Frustrating spins 5/2 on a square pyramid

All 5 sites have spin s = 5/2. H = Σ J Sᵢ·Sⱼ over 8 bonds:
J = 3 on 1–4, 2–3, 2–5, 4–5
J = 1 on 1–2, 3–4
J = x on 1–5, 3–5
As x rises from 0, bound the first point x* at which the ground state's total spin changes.

Bounds are rounded outwards (lower ones down, upper ones up), and the intercepts and slopes of the states' lines are rounded up. Percentages come from the printed bounds.

Write H = A + xB. For x ≤ 0, Lieb–Mattis applies to the sublattices {1,3,5} and {2,4}, of spins 3×5/2 = 15/2 and 2×5/2 = 5, so S = 5/2. Let E be the lowest energy with S = 5/2, and F that of the other 12 sectors. Certified diagonalization (<0.1 s) gives, at x = 0:
S | multiplets | energy ≥ | slope ⟨B⟩ ≤
1/2 | 45 | −82.813 | 7.152
3/2 | 84 | −91.596 | 9.751
5/2 | 111 | −100.381 | 12.341
7/2 | 120 | −92.304 | 12.275
9/2 | 115 | −81.914 | 12.193
11/2 | 100 | −69.200 | 12.098
The 7 sectors left out have energy ≥ −54.145.

Split B into solvable pieces, with S(…) summing spins:
  S₅·S(1,3) ≥ −(5/2)×(5 + 1) = −15
So B ≥ −15. By Weyl, F ≥ −92.304 − 15x while E's state at x = 0 gives E ≤ −100.38 + 12.341x, so x* ≥ 8.076/27.341 ≥ 0.295.

E and F are concave, so they lie above their chords and below their states' lines ⟨A⟩ + x⟨B⟩. The spin holds while one of E's lines is under F's chords, and has changed once one of F's lines is under E's chords. A coarse scan first finds the spin changed at x = 2, so start there.
x = 2: E ≥ −76.193 with line −98.036 + 10.923x, and F ≥ −77.684 (S = 3/2) with line −85.188 + 3.753x.
  −100.38 + 12.341x minus F's chord is −8.076 at 0 and 1.986 at 2, so x* ≥ 2×8.076/10.062 ≥ 1.60.
  −85.188 + 3.753x minus E's chord is 15.193 at 0 and −1.489 at 2, so x* ≤ 2×15.193/16.682 ≤ 1.83.
x = 1.7: E ≥ −79.636 with line −99.72 + 11.815x, and F ≥ −78.912 (S = 3/2) with line −86.281 + 4.336x.
  [0, 1.7] is safe: at worst, at 1.7, −79.634 < −78.912.
  −99.72 + 11.815x minus F's chord is −0.7225 at 1.7 and 1.594 at 2, so x* ≥ 1.7 + 0.3×0.7225/2.3165 ≥ 1.7935.
  −86.281 + 4.336x minus E's chord is 0.7262 at 1.7 and −1.416 at 2, so x* ≤ 1.7 + 0.3×0.7262/2.1422 ≤ 1.8017.
x = 1.805: E ≥ −78.4035 with line −99.4013 + 11.6332x, and F ≥ −78.4634 (S = 3/2) with line −86.0308 + 4.1925x.
  −99.4013 + 11.6332x minus F's chord is −0.71286 at 1.7 and 0.060026 at 1.805, so x* ≥ 1.7 + 0.105×0.71286/0.772886 ≥ 1.7968.
  −86.0308 + 4.1925x minus E's chord is 0.73245 at 1.7 and −0.0598375 at 1.805, so x* ≤ 1.7 + 0.105×0.73245/0.7922875 ≤ 1.7971.

So 1.7968 ≤ x* ≤ 1.7971. The width is 0.017% of the lower end, and Weyl's bound reached 16% of that end. To first order in x, S = 1/2 would cross at (−82.813 + 100.381)/(12.341 − 7.152) ≈ 3.39. Classical spins start to cant near 1.71. Further diagonalization finds a ground state with S = 3/2 at x = 1.81 and 2; S = 1/2 at x = 3; S = 5/2 at x = 5 and 10.